The double occupancy of C8 in calicene from density matrices under an energy cap

Calicene, C₈H₆, has the SMILES C1=CC(=C2C=C2)C=C1, whose order numbers its heavy atoms. It is held planar, with these (y, z) in Å and their images under y → −y: C1 (0.73, −2.14), C2 (1.17, −0.85), C3 (0, 0.02), C4 (0, 1.37), C5 (−0.66, 2.64). Hydrogens lie on the outer bisectors, with C–H = 1.09 Å. Ĥ is the Coulomb Hamiltonian of 8 π electrons (46 more are frozen) in 8 orbitals: π₁² π₂² π₃² π₄² of Hartree–Fock (RHF) in cc-pVDZ, and the 4 virtual π combinations closest to the STO-3G space. Its rounded integrals define a finite-basis problem, not the continuum one. Energies are in mEh, with totals counted from E(RHF) = −306.316 Eh. The Fock levels are π₁ −542 (30% on C4), π₂ −457 (18% each on C1 and C8), π₃ −280 (34% on C3), π₄ −274 (34% each on C2 and C7), π₅ 197 (37% on C4), π₆ 234 (50% each on C5 and C6), π₇ 398 (34% each on C1 and C8) and π₈ 438 (39% on C3). Percentages are uncertified weights of orbitals on atoms and, below, of vectors in excitations i → a of the RHF determinant (only the largest are listed).

ψ is the lowest of 900 ¹A₁ states (in C₂v), and A is the double occupancy of C8, n↑n↓ in its atomic π orbital, averaged over its C₂v images. Operators are projected on these states. Atomic orbitals are the valence STO-3G functions, projected on the active orbitals and Löwdin-orthogonalized. Enclose ⟨A⟩ in ψ by semidefinite programs over the 583 elements of the one- and two-electron density matrices, given the electron number N, the spin S and an upper bound U on the energy. Bounds are rounded outwards. Widths are taken from the printed bounds; other table entries, intermediate steps and diagnostics use unrounded values.

On the ¹A₁ states, verified factorizations give A₋ = 0 ≤ A ≤ A₊ = 1. Every state has ⟨O†O⟩ ≥ 0 for O ~ aa (D), a†a† (Q) and a†a (G), and ⟨O†O + OO†⟩ ≥ 0 for aaa (T1) and a†aa (T2). For O ~ a†a that keep its spin and spatial symmetry, the eigenstate ψ also obeys 13 Brillouin equations ⟨[Ĥ, O]⟩ = 0 (B) and, being the lowest, stability, ⟨[O†, [Ĥ, O]]⟩ ≥ 0 (St). So ⟨A⟩ lies between the extremes of A over all density matrices that pass these tests and have ⟨Ĥ⟩ ≤ U; no gap is needed. With U = −84.38, from full CI, verified dual solutions give these intervals, whose widths are in units of 0.0820, the distance from RHF's 0.2793 to the uncertified true 0.1973:
conditions | largest block | seconds | energy ≥ | ⟨A⟩ | width
D and occupations ≤ 2 | 21 | 0.41 | −2042 | [A₋, 1.66] | 20
DQ | 21 | 0.38 | −728 | [A₋, 0.67] | 8.2
DQG | 34 | 1.2 | −99 | [0.11, 0.28] | 2.1
DQG + B | 34 | 0.96 | −99 | [0.14, 0.25] | 1.3
DQG + T1 + T2 | 260 | 42 | −84.61 | [0.186, 0.208] | 0.27
DQG + T1 + T2 + B | 260 | 39 | −84.61 | [0.190, 0.204] | 0.17

B removes 35% of the DQG width. It cannot raise the energy bound, since the relaxed set is closed under orbital rotations. T1 and T2 take the distance from that bound to U from 14.62 to 0.23, for which a square-root law predicts a width of 0.17×√(0.23/14.62) ≈ 0.021; it is 0.022. Keeping occupations between 0 and 2, DQG + B gives [0.12, 0.26] without D, [0.13, 0.26] without Q and [A₋, 0.65] without G.

On states of this N and S, with the squares O†O sorted by O's spin, the DQG certificates read, with rounded multipliers, A − 0.11 ⪰ 0.00251(U − Ĥ) + squares, whose mean in ψ includes 33% from singlet G, 30% from singlet D and 18% from triplet G; and 0.28 − A ⪰ 0.00329(U − Ĥ) + squares, whose mean in ψ includes 44% from singlet G, 21% from triplet G and 13% from singlet D. DQG's extreme one-electron density matrices (uncertified) differ most in:
element | at the minimum | in ψ | at the maximum
π₃–π₅ | 0.142 | 0.091 | −0.057
π₄–π₇ | −0.062 | 0.022 | 0.111
π₂–π₅ | −0.075 | 0.012 | 0.059
π₅ | 0.156 | 0.084 | 0.069
The minimum has |⟨[Ĥ, O]⟩| = 140 for the rotation of π₄ into π₇, and a violated doublet T2 condition, led by a†(π₆) a(π₆) a(π₁). The maximum has |⟨[Ĥ, O]⟩| = 160 for the rotation of π₄ into π₇, and a violated doublet T2 condition, led by a†(π₆) a(π₆) a(π₁).

Looser caps give these intervals, beside the extremes over genuine states under the same cap:
cap U | all ¹A₁ states (uncertified) | DQG | DQG + B | DQG + B + St
none | – | [A₋, A₊] | [A₋, 1.00] | [A₋, 0.69]
0 (RHF) | [0.03, 0.43] | [0.02, 0.45] | [0.06, 0.35] | [0.06, 0.34]
−77.5 (CISD) | [0.14, 0.26] | [0.10, 0.30] | [0.13, 0.26] | [0.13, 0.26]
−84.38 (full CI) | [0.1949, 0.1997] | [0.11, 0.28] | [0.14, 0.25] | [0.14, 0.25]

Under the RHF cap, DQG + B gives a narrower interval than perfect knowledge of which density matrices belong to states would. With no cap, B and St leave 69% of DQG's interval, and B alone 100%. The RHF value, 0.2793, is first excluded by DQG + B, and DQG + T1 + T2 + B proves that correlation in this space lowers ⟨A⟩ by 0.075 to 0.090.